Bounds on the spin states of a ligand-bridged ring of four spin-1/2 ions, with an extra electron

The cluster has eight orbitals and 13 electrons, with model parameters in eV:
- ions A, B, C and D: orbital d₁ at ε = −1; U = 5
- ligands L, M, P and Q: orbital p at ε = −4; U = 4
Each atom has Σ εᵢnᵢ + U Σ nᵢ↑nᵢ↓. The hopping −t Σσ (c†ᵢσ cⱼσ + h.c.) has t = 1 for A(d₁)–L(p), B(d₁)–L(p), B(d₁)–M(p), C(d₁)–M(p), C(d₁)–P(p), D(d₁)–P(p), D(d₁)–Q(p) and A(d₁)–Q(p); t = −0.3 for L(p)–M(p), M(p)–P(p), P(p)–Q(p) and Q(p)–L(p).

E(S) is this finite model's lowest energy with total spin S, measured from −16 eV, the rounded minimum without hopping. Which spin is lowest, and how much of the Hilbert space does a proof need?

Bounds are rounded outwards (lower ones down, upper ones up, after a tiny safety margin that can shift even round values). Differences and percentages come from the printed numbers.

Write n(s) for an atom with n electrons and spin s. The atomic multiplets used below are
- A, B, C and D: 0(0) at 0; 1(1/2) at −1; 2(0) at 3
- L, M, P and Q: 0(0) at 0; 1(1/2) at −4; 2(0) at −4

Sort the states of spin S into classes by the multiplet on each atom, merging classes that differ by a symmetry of the bond pattern. If a state's parts have lengths xₖ, then ⟨H⟩ ≥ Σ fₖxₖ² − 2Σ τₖₗxₖxₗ, where fₖ is class k's atomic energy and τₖₗ, for l < k, is the norm of the hopping between two classes. So this comparison matrix's lowest eigenvalue bounds E(S) from below. The matrix has 18 classes for S = 1/2 and 10 classes for S = 3/2. Hopping within a class lowers f by the amount shown.

class | A L B M C P D Q | f | τ to earlier rows, S = 1/2 | τ to earlier rows, S = 3/2 | x² at the bound, S = 1/2 | true weight
1 | 2(0) 2(0) 1(1/2) 2(0) 1(1/2) 2(0) 1(1/2) 2(0) | 0 | – | – | 0.585 | 0.641
2 | 2(0) 2(0) 1(1/2) 2(0) 1(1/2) 2(0) 2(0) 1(1/2) | 4 | 1.93 to 1 | 2.00 to 1 | 0.117 | 0.124
3 | 2(0) 2(0) 1(1/2) 2(0) 2(0) 2(0) 1(1/2) 1(1/2) | 4 | 1.41 to 1, 0.600 within | 1.41 to 1, 0.600 within | 0.115 | 0.092
4 | 2(0) 2(0) 2(0) 2(0) 1(1/2) 1(1/2) 1(1/2) 2(0) | 4 | – | – | 0.006 | 0.003
5 | 2(0) 2(0) 2(0) 2(0) 1(1/2) 2(0) 1(1/2) 1(1/2) | 4 | 1.41 to 1, 0.424 to 2, 0.424 to 4 | 1.41 to 1, 0.424 to 2, 0.424 to 4 | 0.091 | 0.083
6 | 2(0) 2(0) 1(1/2) 2(0) 2(0) 2(0) 0(0) 2(0) | 5 | 2.00 to 3 | no such state | 0.012 | 0.006
7 | 2(0) 2(0) 2(0) 2(0) 1(1/2) 2(0) 0(0) 2(0) | 5 | 1.73 to 4, 1.41 to 5 | no such state | 0.008 | 0.004
8 | 2(0) 2(0) 1(1/2) 2(0) 2(0) 1(1/2) 2(0) 1(1/2) | 8 | 1.93 to 2, 1.41 to 3 | 2.00 to 2, 1.41 to 3 | 0.018 | 0.015
9 | 2(0) 2(0) 2(0) 1(1/2) 2(0) 2(0) 1(1/2) 1(1/2) | 8 | 1.41 to 2, 1.00 to 3, 1.00 to 5, 0.424 to 8 | 1.41 to 2, 1.00 to 3, 1.00 to 5, 0.424 to 8 | 0.021 | 0.016
10 | 2(0) 2(0) 2(0) 2(0) 1(1/2) 1(1/2) 2(0) 1(1/2) | 8 | 1.00 to 3, 1.41 to 4, 1.00 to 5, 0.600 to 9 | 1.00 to 3, 1.41 to 4, 1.00 to 5, 0.600 to 9 | 0.011 | 0.007
11 | 2(0) 2(0) 2(0) 2(0) 2(0) 1(1/2) 1(1/2) 1(1/2) | 8 | 1.41 to 5, 0.424 to 9 | 1.41 to 5, 0.424 to 9 | 0.003 | 0.003
12 | 2(0) 2(0) 2(0) 2(0) 0(0) 2(0) 2(0) 1(1/2) | 9 | 1.41 to 6, 1.00 to 7, 1.41 to 9, 1.41 to 10, 0.300 within | no such state | 0.003 | 0.001
13 | 2(0) 2(0) 2(0) 2(0) 2(0) 2(0) 0(0) 1(1/2) | 9 | 1.00 to 7, 1.73 to 11, 0.300 to 12, 0.300 within | no such state | 0.0004 | 0.0002
14 | 2(0) 2(0) 2(0) 1(1/2) 2(0) 1(1/2) 2(0) 1(1/2) | 12 | 1.93 to 8, 1.41 to 9, 1.41 to 10, 0.520 within | 2.00 to 8, 1.41 to 9, 1.41 to 10, 0.600 within | 0.002 | 0.001
15 | 2(0) 2(0) 2(0) 2(0) 1(1/2) 2(0) 2(0) 0(0) | 12 | 1.41 to 3, 1.41 to 5, 0.600 to 8, 0.424 to 10 | no such state | 0.006 | 0.003
16 | 2(0) 2(0) 2(0) 2(0) 2(0) 2(0) 1(1/2) 0(0) | 12 | 1.73 to 4, 0.424 to 10, 0.600 to 11, 1.00 to 13 | no such state | 0.0003 | 0.0001
17 | 2(0) 2(0) 2(0) 1(1/2) 2(0) 2(0) 2(0) 0(0) | 16 | 2.00 to 9, 0.735 to 14, 1.41 to 15 | no such state | 0.0006 | 0.0003
18 | 2(0) 2(0) 2(0) 2(0) 2(0) 1(1/2) 2(0) 0(0) | 16 | 1.41 to 10, 1.73 to 11, 0.520 to 14, 1.00 to 15, 1.00 to 16, 0.424 to 17, 0.300 within | no such state | 0.0005 | 0.0002

With their entries unrounded, the matrices' lowest eigenvalues are at least −2.049 and −1.888. Next, keep all states below a cut in f. Alone they give an upper bound. Keeping their coupling to the rest, whose own block is replaced by floors from its comparison matrix, gives a lower bound. For S = 1/2 the cuts keep 8, 68, 132 and 156 of 168 states. The last row is a verified diagonalization, and the others took 0.2 s in all.

method | E(1/2) | E(3/2)
classes by charge alone | ≥ −2.049 | ≥ −1.888
classes by multiplet | ≥ −2.049 | ≥ −1.888
cut at 1 eV | [−2.049, 0.001] | [−1.888, 0.001]
cut at 6 eV | [−2.001, −1.541] | [−1.871, −1.533]
cut at 10 eV | [−1.884, −1.819] | [−1.824, −1.805]
cut at 16 eV | [−1.883, −1.874] | [−1.824, −1.823]
all states | [−1.8822, −1.8821] | [−1.8239, −1.8238]

For S = 1/2 the multiplet bound misses the last row's upper end by 0.1669 eV, or 8.9% of |E(1/2)|, which measures the gain from hopping. Making the true state's couplings between classes all negative changes nothing, so the slack comes from its parts not attaining the norms and floors. The ground state is a doublet, and the quartet is 58.2 to 58.4 meV higher. Given its upper bound, the rows down to the cut at 6 eV already exclude the other spin shown.

With every hopping scaled, the bound by multiplet and a numerical eigenvector give these brackets.

factor | E(1/2) | E(3/2) | width/|E(1/2)|
0.25 | [−0.1240, −0.1226] | [−0.1271, −0.1258] | 1.1%
0.5 | [−0.506, −0.489] | [−0.5051, −0.4956] | 3.5%
1.5 | [−4.415, −3.933] | [−3.818, −3.657] | 12%
2 | [−7.222, −6.377] | [−6.041, −5.766] | 13%